Contact forces on a line: energy bounds for AAB, AAC and AABC with masses 1 : 1 : 2

Particles on a continuous line, at zero total momentum, have H = Σpᵢ²/2mᵢ − Σgᵢⱼ δ(xᵢ − xⱼ), with ħ = 1, masses m_A = 1, m_B = 1 and m_C = 2, and couplings g_AA = 0, g_AB = 3, g_AC = 2 and g_BC = 2. Like particles are bosons. Bound the bottom E of the spectrum of AAB, AAC and AABC, and test its stability.

Bounds given as decimals are rounded outwards (lower ones down, upper ones up), and decimal values of ε down. Percentages come from the printed numbers.

Pairs. If the kinetic energy is shared out as Σaᵢⱼpᵢⱼ², with pᵢⱼ conjugate to xᵢ − xⱼ, each attractive pair contributes at least −g²/4a. With μ the reduced mass, the naive a = 1/[2μ(N − 1)], for N particles, drops the pairs' overall motion, and Hall and Post's a = (mᵢ + mⱼ)/(2μΣm) does not. Their optimized version also mixes spectators' momenta into each pᵢⱼ (particles are numbered alphabetically). Percentages are gaps to the best upper bound, relative to its size.
For AAB, the attractive pairs AB get a = 1/2 and E ≥ 2 × (−9/2) = −9 (93%), or a = 2/3 and E ≥ 2 × (−27/8) = −27/4 (44%). With p₁₃ = (p₁ − p₃)/2 − (19/82)p₂, the shares can be a = 0.9325, rounded down, and E ≥ −4.826 (3.3%).
For AAC, the attractive pairs AC get a = 3/8 and E ≥ 2 × (−8/3) = −16/3 (97%), or a = 9/16 and E ≥ 2 × (−16/9) = −32/9 (31%). With p₁₃ = (p₁ − p₃)/2 − (21/64)p₂, the shares can be a = 0.7281, rounded down, and E ≥ −2.747 (1.5%).
For AABC, the attractive pairs AB, AC and BC get a = (1/3, 1/4, 1/4) and E ≥ 2 × (−27/4) + 2 × (−4) − 4 = −51/2 (107%), or a = (2/5, 9/20, 9/20) and E ≥ 2 × (−45/8) + 2 × (−20/9) − 20/9 = −215/12 (46%). With p₁₃ = (p₁ − p₃)/2 − (20/123)p₂ − (17/246)p₄, p₁₄ = (p₁ − p₄)/2 − (49/228)p₂ − (13/114)p₃ and p₃₄ = (p₃ − p₄)/2 − (9/194)(p₁ + p₂), the shares can be a = (0.6485, 0.4210, 0.3837), rounded down, and E ≥ −14.30 (16%).

Orderings. Cut space into the orderings of the particles, and split each contact's g into shares y and y′ for the two orderings that meet there. In one ordering, give the particles numbers u that step up by y from left to right. Completing the squares |∂ᵢΨ + 2mᵢuᵢΨ|², with Σmu shifted to 0, absorbs those shares and leaves the energy ε = −2[Σmu² − (Σmu)²/Σm], so E ≥ min ε. One choice is y = g/2. Another is Barta's, 2mᵢuᵢ = −∂ᵢ ln ψ for ψ = exp(−Σκᵢⱼ|xᵢ − xⱼ|) with κ = μg, and then ε is ψ's local energy. Mirror images are counted together.
For AAB, κ = 0 (AA) and 3/2 (AB).
ordering | ε for y = g/2 | 2mu from ψ | its ε
AAB | −3 | −3/2, −3/2, 3 | −27/4
ABA | −9 | −3/2, 0, 3/2 | −9/4
Halving is limited by ABA, where u = (0, 3/2, 3) and E ≥ −2[45/4 − (9/2)²/3] = −9 (93%). Barta's choice is limited by AAB, and gives E ≥ −27/4 (44%).
For AAC, κ = 0 (AA) and 4/3 (AC).
ordering | ε for y = g/2 | 2mu from ψ | its ε
AAC | −2 | −4/3, −4/3, 8/3 | −32/9
ACA | −4 | −4/3, 0, 4/3 | −16/9
Halving is limited by ACA, where u = (0, 1, 2) and E ≥ −2[6 − 4²/4] = −4 (48%). Barta's choice is limited by AAC, and gives E ≥ −32/9 (31%).
For AABC, κ = 0 (AA), 3/2 (AB), 4/3 (AC) and 4/3 (BC).
ordering | ε for y = g/2 | 2mu from ψ | its ε
AABC | −63/5 | −17/6, −17/6, 5/3, 4 | −161/12
AACB | −28/5 | −17/6, −17/6, 4/3, 13/3 | −643/36
ABAC | −24 | −17/6, −4/3, 1/6, 4 | −107/12
ABCA | −14 | −17/6, −4/3, 4/3, 17/6 | −337/36
ACAB | −14 | −17/6, −4/3, −1/6, 13/3 | −499/36
BAAC | −42/5 | −13/3, 1/6, 1/6, 4 | −161/12
Halving is limited by ABAC, where u = (0, 3/2, 3, 4) and E ≥ −2[173/4 − (25/2)²/5] = −24 (95%). Barta's choice is limited by AACB, and gives E ≥ −643/36 (45%).

Best shares. Maximizing min ε, with y + y′ ≥ g at each contact, is a convex problem, whose solution is rounded here. The last column compares its multipliers with the orderings' probabilities in the best one-term trial state, each rounded so that they add up to 1. For AAB:
ordering | y | ε | probability
AAB | 0, 1.9 | −4.814 | 0.634 / 0.548
ABA | 1.1, 1.1 | −4.840 | 0.366 / 0.452
So E ≥ −4.840, and with six decimals in y, E ≥ −4.824 (3.2%, 0.05 s).
For AAC:
ordering | y | ε | probability
AAC | 0, 1.17 | −2.738 | 0.586 / 0.528
ACA | 0.83, 0.83 | −2.756 | 0.414 / 0.472
So E ≥ −2.756, and with six decimals in y, E ≥ −2.746 (1.5%, <0.01 s).
For AABC:
ordering | y | ε | probability
AABC | 0, 1.911, 0.5 | −12.43 | 0.143 / 0.140
AACB | 0, 1.482, 1.5 | −12.43 | 0.170 / 0.144
ABAC | 0.943, 1.089, 0.818 | −12.43 | 0.153 / 0.172
ABCA | 1.141, 1, 1.182 | −12.43 | 0.216 / 0.241
ACAB | 1.004, 0.518, 1.859 | −12.43 | 0.189 / 0.177
BAAC | 2.057, 0, 0.996 | −12.43 | 0.129 / 0.126
So E ≥ −12.43 (0.97%, 0.03 s).

Upper bounds. The state exp(−Σ c × gap between neighbours) is continuous if each rate c depends only on the two groups that the gap separates, and an ordering then has weight Π1/c, as does its mirror image.
For AAB, ψ has c = 3/2 (A|AB) and 3 (B|AA), and the weighted mean of its ε gives E ≤ −9/2. Rates (1.7, 2.8) give −4.633, and a sum of six such terms gives −4.673 (0.2 s).
For AAC, ψ has c = 4/3 (A|AC) and 8/3 (C|AA), and the weighted mean of its ε gives E ≤ −8/3. Rates (1.4, 2.5) give −2.695, and a sum of six such terms gives −2.706 (0.3 s).
For AABC, ψ has c = 17/6 (A|ABC), 13/3 (B|AAC), 4 (C|AAB), 17/3 (AA|BC) and 25/6 (AB|AC), and the weighted mean of its ε gives E ≤ −12.15. Rates (3, 4.1, 4.2, 5.4, 4.4) give −12.27, and a sum of six such terms gives −12.31 (2.1 s).

Result. The same method bounds the fragments, whose energies are the break-up thresholds. For AAB, −4.824 ≤ E ≤ −4.673. The thresholds obey E(AB) ≥ −9/4 and E(AA) ≥ 0, so AAB is stable by at least 2.4. For AAC, −2.746 ≤ E ≤ −2.706. The thresholds obey E(AC) ≥ −4/3 and E(AA) ≥ 0, so AAC is stable by at least 1.3. For AABC, −12.43 ≤ E ≤ −12.31. The thresholds obey E(ABC) ≥ −6.57, E(AAB) ≥ −4.83, E(AC) + E(AB) ≥ −3.59 and E(AAC) ≥ −2.75, and the rest are no lower than the last, so AABC is stable by at least 5.7.